The first gap of a non-separable two-dimensional optical lattice, without searching the zone

An atom in the infinite continuum has H = −(∂x² + 1.5∂y²) + V, of period 2π in each coordinate, with

V = −0.8 C₁ − 0.6 C₂ − 0.4 C₃ − 0.3 C₄
C₁ = cos x
C₂ = cos y
C₃ = cos 2x
C₄ = cos x cos y

All quantities are dimensionless, and Eₙ(k) is the nth Bloch level. Bound Δ = min E₂(k) − max E₁(k).

Bounds are rounded outwards (lower ones down, upper ones up). Percentages and bounds on Δ come from the printed numbers.

First compare with separable potentials. For factors in [−1, 1], a product falls short of 1 by at most the sum of their shortfalls, and is at most the mean of their squares. Both bounds are exact at the origin:

−1 + cos x + cos y ≤ C₄ ≤ 1/2 + (1/4) cos 2x + (1/4) cos 2y
V ≥ V₋ = −0.15 − 0.8 cos x − 0.475 cos 2x − 0.6 cos y − 0.075 cos 2y
V ≤ V₊ = 0.3 − 1.1 cos x − 0.4 cos 2x − 0.9 cos y

Their bands are sums of one-dimensional bands, whose edges are periodic or antiperiodic levels. Leaving out the constants:

axis | V₋: band 1 starts above | V₋: band 2 starts above | V₊: band 1 ends below
x | −0.358 | 0.619 | −0.521
y | −0.117 | 0.649 | −0.133

So E₁ ≤ 0.3 − 0.521 − 0.133 = −0.354 and, exciting along y, E₂ ≥ −0.15 − 0.358 + 0.649 = 0.141. That proves Δ ≥ 0.495.

Next put walls at x, y = ±π. Every Bloch state is allowed by free (Neumann) walls, and every state within hard (Dirichlet) walls obeys any Bloch condition. So at all k, E₂ is at least the second free level N₂, and E₁ at most the first hard level D₁. The box's states separate by parity. Term by term, V ≥ v = −(0.8×1 + 0.6×1 + 0.4×1 + 0.3×1) = −2.1.

The factor cosⁿ(x/2) vanishes on the walls, and has ⟨−∂x²⟩ = n²/(8n − 4) and ⟨cos hx⟩ = n!²/[(n − h)!(n + h)!]. The product with n = 3 and 2 has kinetic energy 9/20 + 1/2, and ⟨C₁⟩ = 3/4, ⟨C₂⟩ = 2/3, ⟨C₃⟩ = 3/10 and ⟨C₄⟩ = 1/2. So D₁ ≤ −0.320.

N₂ is the least of the second all-even free level and the other parities' lowest ones. To see how one is bounded, take the lowest that is odd only in y.

function | kinetic energy t | mean square
f₁ = sin(y/2) | 0.375 | 1/2
f₂ = cos x sin(y/2) | 1.375 | 1/4
f₃ = sin(3y/2) | 3.375 | 1/2
f₄ = cos 2x sin(y/2) | 4.375 | 1/4
f₅ = cos x sin(3y/2) | 4.375 | 1/4
f₆ = cos 2x sin(3y/2) | 7.375 | 1/4
f₇ = cos 3x sin(y/2) | 9.375 | 1/4

C₁f₁ = f₂
C₂f₁ = −(1/2) f₁ + (1/2) f₃
C₃f₁ = f₄
C₄f₁ = −(1/2) f₂ + (1/2) f₅
Vf₁ = 0.3 f₁ − 0.65 f₂ − 0.3 f₃ − 0.4 f₄ − 0.15 f₅
C₁f₂ = (1/2) f₁ + (1/2) f₄
C₂f₂ = −(1/2) f₂ + (1/2) f₅
C₃f₂ = (1/2) f₂ + (1/2) f₇
C₄f₂ = −(1/4) f₁ + (1/4) f₃ − (1/4) f₄ + (1/4) f₆
Vf₂ = −0.325 f₁ + 0.1 f₂ − 0.075 f₃ − 0.325 f₄ − 0.3 f₅ − 0.075 f₆ − 0.2 f₇

Orthogonal to f₁ and f₂, H ≥ t + v ≥ 3.375 − 2.1 = 1.275. So E = 0.26 is a lower bound if the Schur complement of H − E on f₁ and f₂ is nonnegative. Each other function lowers that by at most the product of its couplings over t + v − E, which leaves 1/2 × [[a, b], [b, c]], with
a = 0.415 − 0.09/1.015 − 0.09125/2.015 ≥ 0.281
c = 0.6075 − 0.005625/1.015 − 0.0978125/2.015 − 0.0028125/5.015 − 0.02/7.015 ≥ 0.55
|b| = |−0.325 − 0.0225/1.015 − 0.0875/2.015| ≤ 0.391
As a > 0 and ac ≥ b², this level is at least 0.26. That is above the 0.141 from V₋.

In large bases of sines and cosines, Ritz's method and a Schur complement, with V ≥ −2.1 on the omitted functions, give:

walls | first function | its energy | lowest level | second level
free | 1 | 0 | [−0.531, −0.530] | [0.986, 0.987]
free | sin(y/2) | 0.675 | [0.36906, 0.36907] | –
free | sin(x/2) | 0.65 | [0.530, 0.531] | –
free | sin(x/2) sin(y/2) | 1.25 | [1.209, 1.210] | –
hard | cos(x/2) cos(y/2) | −0.15 | [−0.38614, −0.38613] | –

So N₂ ≥ 0.36906, from the sin(y/2) level, D₁ ≤ −0.38613, and Δ ≥ 0.75519. Conversely, E₂ ≤ 0.36907 at k = (0, 1/2) and E₁ ≥ −0.38614 at (1/2, 1/2), so Δ ≤ 0.75521. Reflected in the walls, a box's states are Bloch states, and here the walls lose nothing within the precision. Smaller bases, with at least one function for each level, fall short of that upper bound on Δ as follows.

kinetic energy up to | free functions | N₂ ≥ | D₁ ≤ | Δ ≥ | relative shortfall | time
1 | 5 | −0.87 | −0.14 | −0.73 | 197% | 23 ms
2.5 | 10 | 0.26 | −0.14 | 0.40 | 47% | 46 ms
5 | 17 | 0.367 | −0.362 | 0.729 | 3.5% | 25 ms
10 | 33 | 0.36899 | −0.38563 | 0.75462 | 0.078% | 22 ms
20 | 60 | 0.36906 | −0.38612 | 0.75518 | 0.0040% | 25 ms

Moving one pair of walls to 0 and 2π gives N₂ ≥ −0.505 and D₁ ≤ 0.716 for x; N₂ ≥ −0.41 and D₁ ≤ 0.414 for y. Each of these fails to separate the bands.